Low levels of a potential that changes its power, bounded by tangent power laws

In the continuum in three dimensions, H = −∇² + V(r) (ħ = 1, mass ½), with V(r) = 4r²/√(1 + r²). A level (n,ℓ) has n radial nodes and angular momentum ℓ. Bound (0,0), (0,1), (1,0), (0,2), (0,3), (2,0), (2,1), (1,3) and (3,0), with errors relative to each level's kinetic energy.

Bounds are rounded outwards (lower ones down, upper ones up). Errors and gaps come from the printed numbers.

Here V′ = 4r(2 + r²)/(1 + r²)^(3/2) is positive, and V″ = −4(r² − 2)/(1 + r²)^(5/2). If V is a convex function of h(r), each tangent c + a h lies below V and bounds every level from below, by min–max. Concavity gives upper bounds. Any contact radius t is valid. The tables round the best t, and give the tangent's a and c, the level in the potential a h, and the bound that results. Errors are measured from the middle of the node count's intervals, in the last table.

For h = −1/r, rV″ + 2V′ = 4r(6 + 5r² + 2r⁴)/(1 + r²)^(5/2) is positive, so V is convex in h. Then a = 4t³(2 + t²)/(1 + t²)^(3/2) and c = 4t²(3 + 2t²)/(1 + t²)^(3/2). The Coulomb levels give E ≥ c − 0.25a²/N², with N = n + ℓ + 1. This is best where t³V′ = 4t⁴(2 + t²)/(1 + t²)^(3/2) equals 2N².
level | N | t | a | c | level of a h | lower | error
(0,0) | 1 | 0.79 | 2.500 | 5.124 | −1.563 | 3.56 | 62%
(0,1) | 2 | 1.23 | 6.564 | 9.154 | −2.693 | 6.46 | 33%
(1,0) | 2 | 1.23 | 6.564 | 9.154 | −2.693 | 6.46 | 83%
(0,2) | 3 | 1.61 | 11.26 | 12.464 | −3.522 | 8.94 | 22%
(0,3) | 4 | 1.95 | 16.352 | 15.326 | −4.178 | 11.14 | 17%
(2,0) | 3 | 1.61 | 11.26 | 12.464 | −3.522 | 8.94 | 88%
(2,1) | 4 | 1.95 | 16.352 | 15.326 | −4.178 | 11.14 | 70%
(1,3) | 5 | 2.3 | 22.49 | 18.215 | −5.058 | 13.15 | 38%
(3,0) | 4 | 1.95 | 16.352 | 15.326 | −4.178 | 11.14 | 91%

For h = r², rV″ − V′ = −4r³(4 + r²)/(1 + r²)^(5/2) is negative, so V is concave in h. Then a = 2(2 + t²)/(1 + t²)^(3/2) and c = 2t⁴/(1 + t²)^(3/2). The oscillator gives E ≤ c + M√a, with M = 4n + 2ℓ + 3. This is best where t³V′ = 4t⁴(2 + t²)/(1 + t²)^(3/2) equals 0.5M².
level | M | t | a | c | level of a h | upper | error
(0,0) | 3 | 1.02 | 2.086 | 0.743 | 4.333 | 5.08 | 14%
(0,1) | 5 | 1.42 | 1.533 | 1.552 | 6.191 | 7.75 | 11%
(1,0) | 7 | 1.78 | 1.2146 | 2.359 | 7.715 | 10.08 | 19%
(0,2) | 7 | 1.78 | 1.2146 | 2.359 | 7.715 | 10.08 | 8.1%
(0,3) | 9 | 2.1 | 1.0188 | 3.091 | 9.084 | 12.18 | 6.5%
(2,0) | 11 | 2.4 | 0.88302 | 3.775 | 10.337 | 14.12 | 20%
(2,1) | 13 | 2.7 | 0.77842 | 4.453 | 11.470 | 15.93 | 19%
(1,3) | 13 | 2.7 | 0.77842 | 4.453 | 11.470 | 15.93 | 13%
(3,0) | 15 | 3 | 0.69570 | 5.123 | 12.511 | 17.64 | 21%

For h = √r, rV″ + V′/2 = 2r(6 + r² + r⁴)/(1 + r²)^(5/2) is positive, so V is convex in h. Then a = 8t^(3/2) (2 + t²)/(1 + t²)^(3/2) and c = −4t²(3 + t²)/(1 + t²)^(3/2). By scaling, E ≥ c + ε a^(4/5), where ε is a node-count bound for −∇² + √r.
level | ε | t | a | c | level of a h | lower | error
(0,0) | 1.8333 | 0.93 | 8.071 | −5.250 | 9.745 | 4.49 | 15%
(0,1) | 2.3004 | 1.34 | 10.0766 | −7.369 | 14.603 | 7.23 | 7.1%
(1,0) | 2.5506 | 1.6 | 10.992 | −8.476 | 17.358 | 8.88 | 15%
(0,2) | 2.6575 | 1.71 | 11.332 | −8.914 | 18.532 | 9.61 | 4.5%
(0,3) | 2.9544 | 2 | 12.143 | −10.018 | 21.774 | 11.75 | 3.2%
(2,0) | 3.0511 | 2.2 | 12.652 | −10.755 | 23.237 | 12.48 | 14%
(2,1) | 3.2858 | 2.5 | 13.3643 | −11.8461 | 26.1456 | 14.29 | 12%
(1,3) | 3.3575 | 2.5 | 13.364 | −11.846 | 26.716 | 14.87 | 6.5%
(3,0) | 3.4521 | 2.7 | 13.814 | −12.571 | 28.206 | 15.63 | 14%

A validated node count gives the true levels. They are shown with the gap between the best bounds above, the uncertified kinetic energy and mean radius, and the local power 1 + rV″/V′ there:
level | E between | envelope gap | ⟨T⟩ | ⟨r⟩ | power
(0,0) | 4.798 and 4.799 | 30% | 2.00 | 0.973 | 1.18
(0,1) | 7.438 and 7.439 | 18% | 2.95 | 1.38 | 1.01
(1,0) | 9.410 and 9.411 | 34% | 3.55 | 1.69 | 0.95
(0,2) | 9.776 and 9.777 | 13% | 3.74 | 1.74 | 0.95
(0,3) | 11.893 and 11.894 | 9.7% | 4.43 | 2.08 | 0.93
(2,0) | 13.148 and 13.149 | 34% | 4.77 | 2.29 | 0.93
(2,1) | 14.906 and 14.907 | 31% | 5.35 | 2.57 | 0.93
(1,3) | 15.225 and 15.226 | 19% | 5.48 | 2.62 | 0.93
(3,0) | 16.425 and 16.426 | 34% | 5.83 | 2.82 | 0.93

Of the eight steps between these levels in order of energy, the envelopes prove (0,0) < (0,1), (0,1) < (1,0), (0,2) < (0,3), (0,3) < (2,0) and (2,0) < (2,1). Convexity in −1/r itself (Baumgartner–Grosse–Martin) puts (1,0) above (0,1) and (3,0) above (2,1), in fact by 2.0 and 1.5. Concavity in r² puts (1,0) below (0,2) and (2,1) below (1,3), in fact by 0.37 and 0.32.